The equation of state of the site-dependent Hubbard model on a chain with pentagons and four sites per cell

Spin-½ electrons move on an infinite one-dimensional lattice with sites A, B, C and D in each cell. Each cell's bonds, with the far end's cell offset in brackets, are of four types:
  α: A–B, C–B(1)
  β: A–D, C–D
  γ: A–C(1)
  δ: B–B(1)
Coordination numbers are 3 for A and C, 4 for B, and 2 for D.

  H = −Σ_bonds t T_ij + Σ_sites U d_i,

with T_ij = Σ_σ (c†_iσ c_jσ + h.c.), n_i = n_i↑ + n_i↓ and d_i = n_i↑ n_i↓. Here t = 1; U = −2 on A and C; U = 12 on B and D. Let e(n) be the ground-state energy per site at n electrons per site. What do bounds on it prove about the chemical potential, the charge gap at n = 1/2 and phase separation?

Bounds are rounded outwards (lower ones down, upper ones up), and the lines' intercepts down. Percentages come from the printed numbers.

Lower bounds come from Anderson's argument. In a symmetry-averaged state equivalent terms have equal means, so one cell of H − μ Σ n_i has the same mean as any cluster operator h with the same total coefficient for each type of term. That mean is at least the lowest level of h over all particle numbers, or the sum of these if several clusters share h. The equivalent sites are A ~ C. The coefficients are optimized on the sites A0 B0 D0 C1 (I) and B0 C0 A1 B1 (II), and then on A0 B0 C0 D0 B1 C1 B2, there with T_ij and S_i·S_j allowed on further pairs (S_i the spin at i), in 2 s a point. Sites are named by position, so B1 is site B of cell 1. Upper bounds are from matrix-product states of bond dimension up to 56. The gap between the two is given relative to the energy that the upper bound gains over uncorrelated sites, filled at random so as to minimize just the on-site terms.

At n = 1/2, with sites numbered from 1 as listed, the coefficients on four sites, at μ = −2.35, round to
  h on I = −0.11 T_12 − 2 T_13 − T_14 − 2.04 d_1 − 0.89 d_4 + 0.61 d_2 + 12 d_3 + 2.9 n_1 + 1.18 n_4 − 0.06 n_2 + 2.35 n_3.
  h on II = −1.89(T_24 + T_34)/2 − T_14 − 1.07(d_2 + d_3)/2 + 2.48 d_1 + 8.91 d_4 + 0.62(n_2 + n_3)/2 + 0.18 n_1 + 2.23 n_4.
With 0, 1, 2, … electrons the lowest levels are about 0.00, −0.082, −0.086, −0.088, 0.46, 1.77, 3.23, 7.78, 22.42 on I; 0.00, −0.69, −1.190, −1.08, −1.189, −1.03, 0.78, 4.97, 16.38 on II. The proved minima give e ≥ [−0.0885 − 1.1905 − 2.35 × 2]/4 ≥ −1.495.

The table's other lower bounds, including all those on 7 sites, come from separate certificates that are not shown. Unless stated otherwise, what follows uses the better lower bound in each row. Each certificate holds at every density, as a line of slope μ below e(n).
n | lower bound, 4 sites | lower bound, 7 sites | upper bound | uncorrelated sites | gap | the better bound's line
1/8 | −0.405 | −0.402 | −0.374 | −0.125 | 11% | −0.035 − 2.941n
1/4 | −0.786 | −0.769 | −0.660 | −0.250 | 27% | −0.036 − 2.933n
1/2 | −1.495 | −1.249 | −1.169 | −0.500 | 12% | −0.481 − 1.536n
3/4 | −1.826 | −1.598 | −1.471 | −0.750 | 18% | −0.653 − 1.26n
1 | −1.982 | −1.804 | −1.702 | −1.000 | 15% | −1.37 − 0.434n
5/4 | −1.817 | −1.655 | −1.571 | −1.000 | 15% | −3.418 + 1.41n
3/2 | −1.241 | −1.149 | −1.127 | −1.000 | 17% | −13.034 + 7.923n
13/8 | 0.185 | 0.233 | 0.273 | 0.500 | 18% | −19.519 + 12.155n
7/4 | 1.679 | 1.752 | 1.791 | 2.000 | 19% | −19.523 + 12.157n
Exactly, e(0) = 0 and e(2) = 5.

Since e is convex, its slopes on either side of n lie between those of any chords to a lower and a higher density. The best chords give:
  n = 1/8: μ ≥ (−0.402 − 0)/0.125 ≥ −3.22 and μ ≤ (−0.660 + 0.402)/0.125 ≤ −2.06
  n = 1/4: μ ≥ (−0.769 − 0)/0.25 ≥ −3.08 and μ ≤ (−1.169 + 0.769)/0.25 ≤ −1.60
  n = 1/2: μ ≥ (−1.249 + 0.374)/0.375 ≥ −2.34 and μ ≤ (−1.702 + 1.249)/0.5 ≤ −0.90
  n = 3/4: μ ≥ (−1.598 + 1.169)/0.25 ≥ −1.72 and μ ≤ (−1.702 + 1.598)/0.25 ≤ −0.41
  n = 1: μ ≥ (−1.804 + 1.169)/0.5 ≥ −1.27 and μ ≤ (−1.571 + 1.804)/0.25 ≤ 0.94
  n = 5/4: μ ≥ (−1.655 + 1.702)/0.25 ≥ 0.18 and μ ≤ (−1.127 + 1.655)/0.25 ≤ 2.12
  n = 3/2: μ ≥ (−1.149 + 1.571)/0.25 ≥ 1.68 and μ ≤ (0.273 + 1.149)/0.125 ≤ 11.38
  n = 13/8: μ ≥ (0.233 + 1.127)/0.125 ≥ 10.88 and μ ≤ (1.791 − 0.233)/0.125 ≤ 12.47
  n = 7/4: μ ≥ (1.752 − 0.273)/0.125 ≥ 11.83 and μ ≤ (5 − 1.752)/0.25 ≤ 13.00
The charge gap at n = 1/2, the jump of the slope, is at most −0.90 + 2.34 = 1.44. Chords cannot show that it is positive.

If two densities coexist, e is linear between them. That rules out these pairs, and any that enclose them:
  0 and 1/2: mixed with weights 3/4 and 1/4, they have energy at least −0.313, but e(1/8) ≤ −0.374;
  1/8 and 3/4: mixed with weights 2/5 and 3/5, they have energy at least −1.120, but e(1/2) ≤ −1.169;
  1/4 and 1: mixed with weights 2/3 and 1/3, they have energy at least −1.114, but e(1/2) ≤ −1.169;
  3/4 and 5/4: mixed with weights 1/2 and 1/2, they have energy at least −1.627, but e(1) ≤ −1.702;
  1 and 3/2: mixed with weights 1/2 and 1/2, they have energy at least −1.477, but e(5/4) ≤ −1.571;
  5/4 and 13/8: mixed with weights 1/3 and 2/3, they have energy at least −0.397, but e(3/2) ≤ −1.127;
  3/2 and 7/4: mixed with weights 1/2 and 1/2, they have energy at least 0.301, but e(13/8) ≤ 0.273;
  13/8 and 2: mixed with weights 2/3 and 1/3, they have energy at least 1.822, but e(7/4) ≤ 1.791.

At a given μ the density minimizes e − μn. A line a + sn and a trial value Φ of e − μn then require a + (s − μ)n ≤ Φ.
  At μ = 0 the state with n = 1 reaches −1.702, so n ≥ (−1.702 + 0.653)/(−1.26) ≥ 0.83 and n ≤ (−1.702 + 3.418)/1.41 ≤ 1.22.
  At μ = 3 the state with n = 3/2 reaches −5.627, so n ≥ (−5.627 + 3.418)/(1.41 − 3) ≥ 1.38 and n ≤ (−5.627 + 13.034)/(7.923 − 3) ≤ 1.51.
  At μ = 6 the state with n = 3/2 reaches −10.127, so n ≥ (−10.127 + 3.418)/(1.41 − 6) ≥ 1.46 and n ≤ (−10.127 + 13.034)/(7.923 − 6) ≤ 1.52.
  At μ = 9 the state with n = 3/2 reaches −14.627, so n ≥ (−14.627 + 13.034)/(7.923 − 9) ≥ 1.47 and n ≤ (−14.627 + 19.519)/(12.155 − 9) ≤ 1.56.